Is there a gap in a qutrit chain with the moves 02 ↔ 11 and 12 ↔ 21?

Each site of an infinite chain has the states |0⟩, |1⟩, |2⟩, and H = Σhᵢ, where hᵢ acts on 2 consecutive sites as P₁ + P₂ + P₃, with orthogonal projectors on
P₁: |02⟩ − |11⟩
P₂: 3|12⟩ − 2|21⟩
P₃: |20⟩
Bound Δ, the infimum of the positive spectrum over all finite defects and domain walls between zero-energy states.

All bounds are rounded outwards (lower ones down, upper ones up). The percentage width comes from the printed bounds, as does the percentage after “at least”, which is rounded down.

The moves conserve the count N(1) + 2N(2). Up to period 3, the repeating patterns on which no term acts are 0, 2, 01 and 001.

Upper bounds. H maps a finite defect in such patterns only to other shapes and positions of it, and any positive level among these is at least Δ (z is the Bloch phase per step, tried at ±1). A search of hundreds of defects for low levels gave these examples:
- …222 000… cannot move. On it H = 1.
- …000 2 000… and …000 11 000… form a closed class, which stays in place. On it 2H = [[3,−1], [−1,1]]. Here the lowest level is (2 − √2)/2 ≤ 0.2929.
- …222 1 222… only hops, in steps of 1. On it 13H = 13 − 6z − 6z⁻¹. At z = 1 this is 1/13.

On 3 sites, h₁+h₂ splits the strings on which it acts into connected classes:
002 011: [[1,−1], [−1,1]]/2, eigenvalues 0, 1
012 021 102 111: [[18,−12,0,0], [−12,21,0,−13], [0,0,13,−13], [0,−13,−13,26]]/26, characteristic polynomial x(x − 1)(52x² − 104x + 31), eigenvalues 0, (26 − √273)/26, 1, (26 + √273)/26
020 110: [[3,−1], [−1,1]]/2, characteristic polynomial 2x² − 4x + 1, eigenvalues (2 − √2)/2, (2 + √2)/2
022 112 121 202 211: [[13,−13,0,0,0], [−13,31,−12,0,0], [0,−12,26,0,−12], [0,0,0,39,−13], [0,0,−12,−13,21]]/26, characteristic polynomial (x − 1)(26x² − 12x + 1)(26x² − 92x + 81), eigenvalues (6 − √10)/26, (6 + √10)/26, 1, (46 − √10)/26, …
120 210: [[22,−6], [−6,4]]/13, characteristic polynomial 13x² − 26x + 4, eigenvalues (13 − 3√13)/13, (13 + 3√13)/13
122 212 221: [[9,−6,0], [−6,13,−6], [0,−6,4]]/13, eigenvalues 0, 7/13, 19/13
200 (and 2 more with this spectrum): 1

Lower bounds. Let εₘ be the least nonzero level of m consecutive terms with open ends. Terms more than 1 apart commute, so their products are ≥ 0, and ‖h‖ ≤ 1. Squaring the block and adding its translates, as Knabe did, then gives Δ ≥ (mεₘ − 1)/(m − 1), which no length below makes positive. More flexibly, a semidefinite program makes Σᵢⱼhᵢhⱼ/(m − |i − j|) − γΣhᵢ/m + Y⊗1 − 1⊗Y ≥ 0 on the block, where Y acts on the excited states of m − 1 terms, within each class of strings that they connect. Over all translates Y cancels and only distant products are missing, so H² ≥ γH and Δ ≥ γ.
m | largest matrix | εₘ ≥ | in the class of | unknowns in Y | γ | seconds
2 | 5 | 0.1091 | 022 | 3 | fails (≈ −0.73) | 0.02
3 | 12 | 0.0694 | 0022 | 34 | 0.00564 | 0.1
4 | 30 | 0.0694 | 00022 | 237 | 0.0769230 | 0.3
5 | 76 | 0.0694 | 000022 | – | not run | 0.06
6 | 196 | 0.0694 | 0000022 | – | not run | 0.2

What mattered at m = 4. Each version of that inequality is limited by a worst block state (uncertified), whose products at distance 0, 1, … add up to about the best γ, in units of its energy. With Y = 0 it has ≈0, 19, 51, 30% of its energy on successive terms, whereas Y forces equal shares.
version | % of its energy in the leading parts of h | products by distance | γ
Y = 0 | P₁: 58, P₃: 36, P₂: 6 | 1.000, −1.256, 0.031, ≈0 | none
no products beyond distance 1 | P₁: 38, P₂: 35, P₃: 27 | 1.000, −1.173 | none
full | P₂: 100 | 1.0000, −0.9231, ≈0, ≈0 | 0.0769230

So 0.0769230 ≤ Δ ≤ 1/13, a width of under 0.001% of the upper bound. The level ε₆ ≤ 0.0695, with ≈0, ≈0, ≈0, 17, 52, 31% of its energy on successive terms (averaged over its degenerate states), lies at least 9.6% below Δ: the ends put it inside the bulk gap.